Ground-space overlaps and the gap of a qutrit chain with a matrix-product ground state

On an infinite chain with the states |0⟩, |1⟩, |2⟩, Ω has amplitudes ⋯A(s₁)A(s₂)⋯, where
A(0) = [[1,0,0], [0,3,0], [0,0,1]]
A(1) = [[0,1,0], [0,0,2], [0,0,0]]
A(2) = [[0,0,0], [2,0,0], [0,−2,0]]
In H = Σhᵢ, each h projects 3 adjacent sites on the kernel of their density matrix in Ω. Bound the bulk gap Δ.

All bounds are rounded outwards (lower ones down, upper ones up). Percentages come from the printed bounds.

The entries of A(s₁)A(s₂)A(s₃) give the 3-site states that occur in Ω:
(1,1): |000⟩ + 2|012⟩ + 6|102⟩ + 2|120⟩
(1,2): |001⟩ + 3|010⟩ + 9|100⟩ − 4|112⟩ + 2|121⟩
(1,3): 2|011⟩ + 6|101⟩ + 2|110⟩
(2,1): 18|002⟩ + 6|020⟩ − 8|122⟩ + 2|200⟩ + 4|212⟩
(2,2): 27|000⟩ − 12|012⟩ + 6|021⟩ − 4|102⟩ − 12|120⟩ + 2|201⟩ + 6|210⟩
(2,3): 18|001⟩ + 6|010⟩ + 2|100⟩ − 8|121⟩ + 4|211⟩
(3,1): −4|022⟩ − 12|202⟩ − 4|220⟩
(3,2): −2|002⟩ − 6|020⟩ − 18|200⟩ + 8|212⟩ − 4|221⟩
(3,3): |000⟩ − 4|021⟩ − 12|201⟩ − 4|210⟩
They span 9 of 27 dimensions. Products of length 2 span all 3×3 matrices and 3 sites have exactly 9 zero-energy states. So on any longer stretch those differ only by their end indices, and Ω is the infinite chain's only one.

Lower bounds. Let εₘ be the least nonzero level of m consecutive terms with open ends. Terms more than 2 apart commute, so their products are ≥ 0, and ‖h‖ ≤ 1. Squaring the block and adding its translates, as Knabe did, then gives Δ ≥ (mεₘ − 2²)/(m − 2), which no length below makes positive. A semidefinite program also finds a γ for which H² − γH splits into positive m-term pieces and positive distant products, so Δ ≥ γ.
m | largest matrix | εₘ ≥ | unknowns in the program | γ | seconds
3 | 51 | 0.3644 | 458 | 0.268 | 0.3
4 | 141 | 0.3288 | – | not run | 0.06
5 | 393 | 0.3130 | – | not run | 0.4

The transfer map E(X) = ΣA(s)XA(s)ᵀ is [[1,1,0], [4,9,4], [0,4,1]] on X₁₁,X₂₂,X₃₃, [[3,2], [−4,3]] on X₁₂,X₂₃ (likewise transposed) and 1 on X₁₃ (likewise transposed). From (x + 1)(x − 1)³(x − 11)(x² − 6x + 17)² = 0 its top eigenvalue is λ = 11, with left eigenvector L = diag(2, 5, 2) and right R = diag(1, 10, 4). The next in modulus is 4.12e^(±0.24πi), so the correlation length is 1.02.

Inner products of n-site ground states are entries of Eⁿ, here block by block:
E²: [[5,10,4], [40,101,40], [16,40,17]]; [[1,12], [−24,1]]; 1
E³: [[45,111,44], [444,1109,444], [176,444,177]]; [[−45,38], [−76,−45]]; 1
They fix δ = ‖G_XY G_YZ − G_XYZ‖, where G projects on the zero-energy states of adjacent stretches X, Y, Z. Following Fannes, Nachtergaele and Werner, cover the chain by blocks XY of m terms, s = |X| = |Z| sites apart. Each is at least εₘ(1 − G), and those projectors add up to an operator with gap at least 1 − 2δ. Averaging over the s placements gives Δ ≥ (s/m)εₘ(1 − 2δ):
3+2+3 sites: δ ≤ 0.497, Δ ≥ (3/3)·0.3644·0.006 ≥ 0.00218
3+3+3 sites: δ ≤ 0.15, Δ ≥ (3/4)·0.3288·0.7 ≥ 0.172
4+3+4 sites: δ ≤ 0.15, Δ ≥ (4/5)·0.3130·0.7 ≥ 0.175
Nachtergaele's martingale method instead sorts an excitation by the leftmost site Z at which it leaves the ground space. If YZ has n sites and m terms, X is infinite and δ√n < 1, then Δ ≥ εₘ(1 − δ√n)²/m:
∞+4+1 sites: δ ≤ 0.0231, δ√5 ≤ 0.052, Δ ≥ 0.3644·0.948²/3 ≥ 0.109
∞+5+1 sites: δ ≤ 0.02, δ√6 ≤ 0.049, Δ ≥ 0.3288·0.951²/4 ≥ 0.0743
∞+6+1 sites: δ ≤ 0.0101, δ√7 ≤ 0.027, Δ ≥ 0.3130·0.973²/5 ≥ 0.0592

One site has density matrix [[23,0,0], [0,5,0], [0,0,5]]/33. A single mode Σₓe^(ikx)(Oₓ − ⟨O⟩)Ω is orthogonal to Ω, so Δ is at most its energy f/S, where f and S are the Fourier sums over all x of ⟨O₀†HOₓ⟩ and of the connected Cₓ = ⟨O₀†Oₓ⟩. Cₓ and S come from unrounded values. Leaving out each O that repeats a bound:
O | ⟨O⟩ | C₀, C₁, C₂ | f | k | S | Δ ≤
|0⟩⟨0| | 23/33 | 230/1089, 80/1089, −80/11979 | 0.400 + 0.220 cos k − 0.0758 cos 2k | 0 | 0.346 | 1.58
|0⟩⟨1| | 0 | 5/33, 5/121, −0.0334 | 0.1713 + 0.03960 cos k − 0.04782 cos 2k | π/3 | 0.2828 | 0.761
|1⟩⟨0| | 0 | 23/33, 5/121, −0.0334 | 0.709 − 0.513 cos k + 0.0536 cos 2k | 0 | 962/1485 | 0.386
|1⟩⟨2| | 0 | 5/33, −20/363, −20/3993 | 0.2670 − 0.2489 cos k + 0.02073 cos 2k | 0 | 1/33 | 1.29
Optimizing a plane wave of one tensor that replaces the A's on 1, 2, 3, 4 sites (18, 54, 162, 486 parameters, 2 s) gives Δ ≤ 0.290, 0.289, 0.289, 0.289 at k = 0.

So 0.268 ≤ Δ ≤ 0.289, a width of 7.3% of the upper bound. Overlapping blocks reach 61% of the upper bound, and the martingale method 38%.